Ten s and d bosons between the U(5), O(6) and SU(3) limits: the lowest L = 0 level

In the interacting boson model of a nucleus, ten bosons occupy one s and five d states. With n_d the number of d bosons, d̃_m = (−1)^m d_(−m) and T_k = [d† × d̃] coupled to rank k,
H = 20 n_d − Q·Q, Q = d†s + s†d̃ − 0.4 (√7/2) T₂,
in units of the quadrupole strength. Bound E, the lowest energy with angular momentum L = 0.

After allowing for any numerical error, bounds are rounded outwards (lower ones down, upper ones up), and gaps come from the printed numbers. In the pair matrices, diagonal elements are rounded down, and the others away from zero.

Q = 0.6 Q′ + 0.4 Q″ mixes generators of O(6) and SU(3), so Q·Q = 0.6 Q′·Q′ + 0.4 Q″·Q″ − 0.42 T₂·T₂. In the labels σ of O(6) and τ of O(5), Q′·Q′ = σ(σ + 4) − τ(τ + 3), while Q″·Q″ = C/2 − 3L(L + 1)/8 with the SU(3) Casimir C = λ² + μ² + λμ + 3λ + 3μ, and T₂·T₂ = [4n_d(n_d + 5) − 4τ(τ + 3) + L(L + 1)]/14. So at L = 0, H = f − 0.6 σ(σ + 4) − 0.2 C, with f = 20.6 n_d + 0.12 n_d² + 0.48 τ(τ + 3), and E is at least the sum of the parts' minima. This L allows τ = 0, 3, 6, 9 with n_d = τ, τ + 2, …, and f is least at n_d = 0, τ = 0. With σ ≤ 10 and C ≤ 20·23 (at λ = 20, μ = 0), E ≥ 0 − 84 − 92 ≥ −176.00. The first two parts both conserve τ, and together are tridiagonal in n_d, since σ(σ + 4) = 10·14 − P†P with P = d̃·d̃ − s². At τ = 0 the diagonal is (−30, −2.72, 35.12, 83.52, 142.48, 212) and the off-diagonal −0.6·(√900, √1568, √1620, √1056, √260), with no eigenvalue below −40.77. Next, τ = 3 has none below 5.58, τ = 6 none below 74.63 and τ = 9 none below 162.96. So E ≥ −40.77 − 92 ≥ −132.77.

H is also a sum over 45 pairs, once one-body terms are shared among 9 partners. On the pair states (s², d²) of spin 0, (sd, d²) of spin 2 and d² of spin 4, the pair Hamiltonian, rounded so that its lowest eigenvalues can only fall, is [−1.1112, −4.4722; −4.4722, 3.6], [−0.4756, 1.4967; 1.4967, 4.28] and 4, with lowest eigenvalues ≥ −3.8103, −0.9075 and 4. So E ≥ 45·(−3.8103) ≥ −171.47. Fixing ⟨L·L⟩ = 0 gives −115.77. That optimum is no state, since its unrounded moments give ⟨|d†s − s†d̃|²⟩ ≈ −64 and ⟨T₃·T₃⟩ ≈ −7.4.

Squares of one-body operators can't be negative, so they can be subtracted from H first, as can any multiple of L·L, which vanishes in this sector. The best choice, rounded, is O₁†·O₁ + 1.012 T₃·T₃ + 0.5763 L·L, with O₁ = −0.366 d†s + 0.697 s†d̃ + 0.177 (√7/2) T₂. The pair matrices become [−1.26, −3.3313; −3.3313, 12.0361], [−1.7715, 1.3871; 1.3871, 4.9387] and −2.0476, with lowest eigenvalues ≥ −2.048, −2.047 and −2.0476. So E ≥ 45·(−2.048) ≥ −92.16. Unrounded, the bound is −92.14. Reoptimized, it falls to −97.55 without the squares of rank 2 and −92.49 without T₃·T₃, while any other one kind can be left out to these digits.

The lowest L = 0 states of the three symmetry limits, and diagonalization (203 states), give upper bounds. The relaxations' moments are uncertified.
source | bound on E | ⟨n_d⟩ | ⟨n_d²⟩ | ⟨Q·Q⟩
U(5) vibrator | ≤ −49.99 | 0 | 0 | 50.00
O(6) γ-soft rotor | ≤ −61.38 | 4.09 | 19.64 | 143.21
SU(3) rotor | ≤ −27.69 | 6.32 | 42.35 | 154.01
diagonalization | ≤ −88.71 | 2.16 | 7.41 | 131.96
with squares (30 ms) | ≥ −92.14 | 2.29 | 8.53 | 137.89
pairs and L·L (20 ms) | ≥ −115.77 | 1.86 | 18.62 | 153.02
So −92.14 ≤ E ≤ −88.71, with the lower bound from the unrounded squares, which aren't printed. Relative to the quadrupole energy 131.96, the gaps are 66% for the separate Casimirs, 33% for the tridiagonal bound, 21% for pairs with ⟨L·L⟩ fixed and 2.6% with squares.

Two lower bounds and the upper bound, for even L up to 8:
L | tridiagonal | with squares | E ≤
0 | −132.77 | −92.14 | −88.71
2 | −119.16 | −88.61 | −80.95
4 | −101.08 | −79.84 | −67.72
6 | −78.86 | −65.89 | −49.79
8 | −52.73 | −46.85 | −27.66
E(2) − E(0) lies between 0.10 and 11.19, and the ratio [E(4) − E(0)]/[E(2) − E(0)] between 1.09 and 209.90.